The transverse-field Ising model on a 12-site fragment of the simple cubic lattice, at Γ = 0.5

With Pauli matrices on 12 sites, H = C − Γ Σ Xᵢ and C = Σ J ZᵢZⱼ over 17 bonds:
J = 1 on 1–2, 1–4, 2–3, 2–5, 3–6, 4–5, 4–7, 4–10, 5–6, 5–8, 5–11, 6–9, 6–12, 7–8, 8–9, 10–11, 11–12
Bound the lowest energy E₀.

Bounds are rounded outwards (lower ones down, upper ones up), and the values g(b) are rounded down before they are summed. Errors come from the printed bounds.

C is least, −17, in 2 configurations, such as {2,4,6,8,11} down. So −17 − 12×0.5 = −23 ≤ E₀ ≤ −17. Give each site half of its bonds' energy, of size at most ½Σ|J|. Xᵢ anticommutes with that, so E₀ ≥ −6×√(0.5² + 1²) − 3×√(0.5² + 1.5²) − 2×√(0.5² + 2²) − √(0.5² + 2.5²) ≥ −18.125.

No off-diagonal element is positive, so E₀ ≥ min Hψ/ψ over configurations, for any ψ > 0 (Barta). Take ψ = r^(C/2) with r = 0.57. If flipping site i raises C by 2bᵢ, then Hψ/ψ = Σ g(bᵢ) with g(b) = −b/2 − 0.5×0.57ᵇ, which is at least −2.531 at b = 5, −2.053 at 4, −1.593 at 3, −1.163 at 2, −0.785 at 1, −0.5 at 0, −0.378 at −1, −0.539 at −2, −1.2 at −3, −2.737 at −4, −5.81 at −5. The worst configuration at each value of C:
C | configurations | down spins of the worst | Hψ/ψ
−17 | 2 | {2,4,6,8,11} | g(5) + 2g(4) + 3g(3) + 6g(2) ≥ −18.394
−13 | 12 | {1,3,5,7,9,10} | g(5) + g(4) + 2g(3) + 6g(2) + g(1) + g(−2) ≥ −16.072
−11 | 24 | {2,4,6,8} | 2g(4) + 3g(3) + 4g(2) + 2g(0) + g(−3) ≥ −15.737
−9 | 62 | {2,4,8,11} | g(4) + 4g(3) + 3g(2) + 3g(0) + g(−4) ≥ −16.151
−7 | 194 | {2,4,5,6,8,11} | 8g(2) + 3g(1) + g(−5) ≥ −17.469
−5 | 352 | {1,3,4,5,7,9,10} | 3g(3) + 3g(2) + g(1) + 3g(0) + g(−2) + g(−4) ≥ −13.829
−3 | 572 | {1,3,7,9,10} | 6g(2) + 2g(1) + g(0) + g(−1) + g(−2) + g(−5) ≥ −15.775
−1 | 830 | {2,8,11} | 3g(3) + g(1) + 6g(0) + 2g(−4) ≥ −14.038
1 | 830 | {1,3,7,9} | 4g(2) + 2g(1) + 2g(0) + 2g(−2) + g(−3) + g(−5) ≥ −15.31
3 | 572 | {2,4} | g(4) + g(3) + g(2) + 3g(0) + g(−1) + 2g(−2) + 2g(−3) + g(−4) ≥ −12.902
5 | 352 | {1,7,10} | 4g(2) + 3g(−1) + 3g(−2) + g(−4) + g(−5) ≥ −15.95
7 | 194 | {2,7} | g(3) + g(2) + 2g(0) + g(−1) + 4g(−2) + 2g(−3) + g(−4) ≥ −11.427
9 | 62 | {1,7} | 2g(2) + g(0) + 2g(−1) + 4g(−2) + g(−3) + g(−4) + g(−5) ≥ −15.485
11 | 24 | {2} | g(3) + 2g(0) + 4g(−2) + 3g(−3) + 2g(−4) ≥ −13.823
13 | 12 | {1} | g(2) + g(−1) + 6g(−2) + 2g(−3) + g(−4) + g(−5) ≥ −15.722
17 | 2 | {} | 6g(−2) + 3g(−3) + 2g(−4) + g(−5) ≥ −18.118
So Barta's bound is E₀ ≥ −18.394.

The eigenvector certifies −17.58744 ≤ E₀ ≤ −17.58743. It has mean X ≈ 0.20, and weight ≈ 0.88 on the 2 minima of C. Optimized Barta and Rayleigh bounds, with sizes counted after symmetry, and errors from that upper end relative to the 0.58743 that it gains below −17:
  log ψ ∝ C (1 parameter): −18.381 (135%) and −17.435 (26%)
  a weight per bond (4 parameters): −18.115 (90%) and −17.497 (15%)
  + ZᵢZⱼ at distance 2 (10 parameters, 0.2 s): −17.634 (7.9%) and −17.562 (4.3%)
  + all ZᵢZⱼ (13 parameters): −17.613 (4.4%) and −17.574 (2.3%)
  + any function of each bᵢ (19 parameters, 0.2 s): −17.5939 (1.1%) and −17.5848 (0.45%)
Minimizing ⟨H⟩ subject only to ⟨O†O⟩ ≥ 0 needs no enumeration. It gives −17.671 (14%; 43 moments) with O spanned by 1 and single Paulis, −17.671 (14%; 77 moments) with bond ZZ too and −17.58844 (0.17%; 389 moments, 0.6 s) with all bond strings.

The two simple lower bounds at other fields, each retuned:
Γ | anticommutation ≥ | r | Barta ≥ | E₀ ≤
0.25 | −17.30 | 0.482 | −17.47 | −17.14
1 | −21.06 | 0.6823 | −21.33 | −19.35
3 | −40.16 | 0.853 | −40.22 | −37.54
10 | −121.34 | 0.9515 | −121.36 | −120.42